Ground state of 27 particles with the logarithmic repulsion −ln r on a cone

27 identical classical particles lie on the cone z = 4ρ, ρ ≤ 1 (ρ is the distance from the z axis). Each of the 351 pairs adds v = −ln r, with r the straight-line distance. Enclose the lowest energy E₀ over all configurations.

Bounds are rounded outwards (lower ones down, upper ones up). Gaps come from the printed bounds.

The tangent in r² at r = 3.06 gives v ≥ −0.61842 − 0.053399r² (rounded outwards). All points lie in a ball of squared radius 289/64, so Σ_pairs r² ≤ 210681/64, and E₀ ≥ −393. A regular 27-gon at ρ = 1 has the distances 0.232, 0.461, 0.684, 0.898, 1.099, 1.286, 1.455, 1.604, 1.732, 1.836, 1.916, 1.97, 1.997. Unrounded, they give v = 1.46, 0.774, 0.380, 0.108, −0.0944, −0.251, −0.375, −0.473, −0.549, −0.608, −0.650, −0.678, −0.691, so E₀ ≤ −44.

The best of 600 numerical descents (point group C1), with its particles grouped by place on the meridian, and with distances and energies from the unrounded positions:
particles | ρ | z | azimuths φ (°) | nearest r | Σv within
2 | 0 to 0.01 | 0 to 0.05 | 16 280 | 0.049 | 3.01
1 | 0.039 | 0.155 | 196 | 0.118 | 0
1 | 0.078 | 0.313 | 21 | 0.197 | 0
1 | 0.127 | 0.509 | 217 | 0.282 | 0
1 | 0.189 | 0.756 | 70 | 0.392 | 0
1 | 0.253 | 1.013 | 277 | 0.501 | 0
1 | 0.342 | 1.37 | 158 | 0.627 | 0
1 | 0.378 | 1.514 | 16 | 0.697 | 0
1 | 0.547 | 2.19 | 216 | 0.933 | 0
2 | 0.587 | 2.34 to 2.35 | 96 324 | 0.93 to 0.99 | −0.07
15 | 1 | 4 | 0 24 48 72 96 120 144 168 192 216 240 264 288 312 336 | 0.416 | −20.31
Pairs between rows add −199.89. The total, verified and rounded up, gives E₀ ≤ −217.2.

Let K(x, x′) = Σ_m K_m(s, s′) cos m(φ − φ′), s being the place on the meridian. If each K_m is a positive semidefinite form in a few functions of s, then Σ_ij K, with i = j included, is a sum of squares. Subtracting it and sharing the one-body terms among the pairs gives E₀ ≥ 351 min [v − 2K(x, x′) + W(x) + W(x′)] with W = −K(x, x)/26. With functions adapted to the trial configuration above, a semidefinite program picks K at sampled positions, and the minimum is then bounded rigorously on small cells that cover all positions. Its dual, the relaxed optimum, is a pair distribution that no configuration need have. The table gives its (uncertified) particle count and mean z in zones cut midway between the rows above, omitting zones with under 0.01 and merging neighbours whose means nearly coincide. Gaps are relative to 27a|v′(a)| = 27.0, with a = 0.416 the median nearest distance.
functions for m = 0, 1, … | relaxed optimum | lower bound | gap | seconds
7 3 1 | 4.9 at ≈0, 0.77 at 0.4, 0.24 at 0.51, 0.24 at 0.81, 2.34 at 0.97, 0.09 at 1.37, 0.67 at 1.56, 1.42 at 2.12, 0.57 at 2.7, 15.76 at 3.95 | −242.4 | 93% | 4.4
9 5 3 2 1 | 3.88 at ≈0, 0.67 at 0.29, 1.18 at 0.6, 1.26 at 0.69, 0.49 at 1.11, 0.35 at 1.39, 1.56 at 1.55, 1.25 at 2.1, 1.14 at 2.67, 15.22 at 3.98 | −228.8 | 43% | 5.8
12 9 6 4 3 2 1 | 3.37 at ≈0, 0.4 at 0.22, 0.33 at 0.34, 1.92 at 0.5, 0.4 at 0.82, 0.94 at 1.14, 0.95 at 1.24, 0.47 at 1.61, 1.79 at 1.98, 1.34 at 2.57, 15.09 at 3.98 | −222.9 | 21% | 7.4
13 12 11 9 7 5 4 2 2 1 1 | 2.96 at ≈0, 0.38 at 0.19, 1.48 at 0.37, 0.66 at 0.47, 0.36 at 0.76, 1.61 at 0.99, 0.38 at 1.33, 1.55 at 1.62, 0.82 at 2.12, 1.96 at 2.51, 14.84 at 3.99 | −220.6 | 13% | 17
13 12 12 11 10 8 6 5 3 2 1 1 1 | 2.96 at ≈0, 0.38 at 0.19, 1.5 at 0.37, 0.64 at 0.47, 0.37 at 0.77, 1.61 at 0.99, 0.37 at 1.33, 1.55 at 1.62, 0.76 at 2.12, 2.05 at 2.5, 14.81 at 3.99 | −220.5 | 12% | 13

A harmonic costs nothing on a thin ring where its own sum vanishes. On the trial's largest row, the unrounded angles give Σ_ij cos m(φ − φ′) = 0.0005, 0.0002, 9×10⁻⁵, 5×10⁻⁸, 2×10⁻⁸, 1×10⁻⁹, 0, 0, 1×10⁻⁸, 3×10⁻⁷, 5×10⁻⁷, 0.002 for m = 1 to 12. Of the best kernel's gap of 3.3 (with shares from unrounded values), 17% is the trial's Σ_ij K, led by m = 0 (17%). Passing from sampled positions to whole cells loses 21%, and the rest is pairs above the minimum.

The number n of particles with z < 3.125 is 12 in the trial and 12.19 in the best kernel's relaxed optimum. Once n is fixed, pairs with two, one or no particles there can have separate minima. For n = 12 a new kernel gives 66 × (−0.6301) + 180 × (−0.6288) + 105 × (−0.6217) ≥ −220.1. One more kernel is made for n = 0 to 11 together and one for n = 13 to 27 together (29 s in all), and each n takes the best bound from any kernel, the earlier ones included:
n | E, at least
0 to 8 | −217.0
9 | −217.8
10 | −218.7
11 | −219.6
12 | −220.1
13 | −219.7
14 | −218.7
15 | −217.6
16 to 27 | −216.4
Bounds above −217.2 rule out all but n = 9 to 15 for a ground state. In all, −220.1 ≤ E₀ ≤ −217.2, a gap of 11% against the tangent's 651%.